Casimir bounds for Cr₈ as an 8-site fragment of the honeycomb lattice

All 8 sites are Cr³⁺ (s = 3/2). H = Σ J Sᵢ·Sⱼ over 8 bonds (model values, cm⁻¹):
J = 16 on 1–2, 1–3, 2–4, 3–5, 4–6, 5–6, 5–7, 6–8
Bound E₀, the lowest of its 65,536 energies, by splitting H into solvable pieces.

Bounds are rounded outwards (lower ones down, upper ones up). Gaps, the slack and its shares come from the printed numbers.

If H is a sum of pieces, E₀ is at least the sum of their lowest eigenvalues. S(A) sums the spins on the sites A, so S(A)² = Σ s(s+1) + 2Σ Sᵢ·Sⱼ. Two such spins of sizes a and b, coupled to c (written a ⊗ b → c), have S(A)·S(B) = [c(c+1) − a(a+1) − b(b+1)]/2. Images are under (1 2)(3 4)(5 6)(7 8).

Minimizing each bond, E₀ ≥ −8×16×(3/2)×(3/2 + 1) = −480. That would need S₅·S(3,6,7) = −3×3.75 = −11.25, below its minimum −8.25.

A star is a site with some of its neighbours. A linear program shares the couplings among stars:
  8 S₅·S(3,6,7) ≥ −8×(3/2)×(9/2 + 1) = −66; likewise S₆·S(4,5,8)
  8 S₁·S(2,3) ≥ −8×(3/2)×(3 + 1) = −48; likewise S₂·S(1,4)
  8 S₅·S(3,7) ≥ −8×(3/2)×(3 + 1) = −48; likewise S₆·S(4,8)
  8 S₁·S₃ ≥ −8×(3/2)×(3/2 + 1) = −30; likewise S₂·S₄
Pairs in several pieces get their full J: 2×8 = 16 on 1–2, 1–3, 3–5, 5–6, 5–7 (and pairs equivalent by symmetry). So E₀ ≥ −2×66 − 2×48 − 2×48 − 2×30 = −384.

Any state's mean energy bounds E₀ from above. A collinear state with 2, 3, 6, 7 down satisfies every bond and gives −8×36 = −288. In a coupled state Sᵢ acts as gᵢS(A) (projection theorem), with g = 1 at first. Joining A to B adds the energy K times the product S(A)·S(B), where K = Σ J gᵢgⱼ over the bonds between them:
  Align S(2,3) to 3: g = 1/2.
  Align S(4,5,8) to 9/2: g = 1/3.
  Align S(6,7) to 3: g = 1/2.
  S₁ with S(2,3), 3/2 ⊗ 3 → 3/2: product (3.75 − 3.75 − 12)/2 = −6, K = 2×16×(1/2) = 16, energy −96; g scales by (3.75 − 6)/3.75 = −3/5 and 8/5.
  S(1,2,3) with S(6,7), 3/2 ⊗ 3 → 9/2: product (24.75 − 3.75 − 12)/2 = 4.5, K = 0, energy 0; g scales by (3.75 + 4.5)/24.75 = 1/3 and 2/3.
  S(1,2,3,6,7) with S(4,5,8), 9/2 ⊗ 9/2 → 0: product (0 − 24.75 − 24.75)/2 = −24.75, K = 2×16×(4/15)×(1/3) + 4×16×(1/3)×(1/3) = 448/45, energy −246.4.
So E₀ ≤ −96 − 246.4 = −342.4, with S = 0.

method | certified E₀ | relative gap to −356.74
8 bonds | ≥ −480.00 | 35%
+ 12 stars | ≥ −384.00 | 7.6%
+ mixtures of S(A)², S(B)², S(A)·S(B) (<0.1 s) | ≥ −384.00 | 7.6%
SDP, ⟨O†O⟩ ≥ 0 for O linear in the spins (16 moments, <0.1 s) | ≥ −480.01 | 35%
SDP, O quadratic (230 moments, 0.1 s) | ≥ −358.10 | 0.38%
collinear | ≤ −288.00 | 19%
coupled | ≤ −342.40 | 4.0%
matrix-product state (44 multiplets kept, S = 0, 0.6 s) | ≤ −356.74 | 0

Uncertified ⟨Sᵢ·Sⱼ⟩, averaged over images, in the matrix-product state (coupled state in brackets): −2.81 (−3.00) on 1–2, −2.95 (−2.60) on 1–3, −2.61 (−2.48) on 3–5, −2.38 (−2.75) on 5–6, −3.00 (−2.75) on 5–7. The last split's slack, −356.74 + 384 = 27.26, divides among its pieces by how far their means in that state (from unrounded correlations) exceed their minima:
piece | mean | minimum | share with images
8 S₁·S₃ | −23.6 | −30 | 47%
8 S₅·S(3,7) | −44.85 | −48 | 23%
8 S₅·S(3,6,7) | −63.86 | −66 | 16%
8 S₁·S(2,3) | −46.1 | −48 | 14%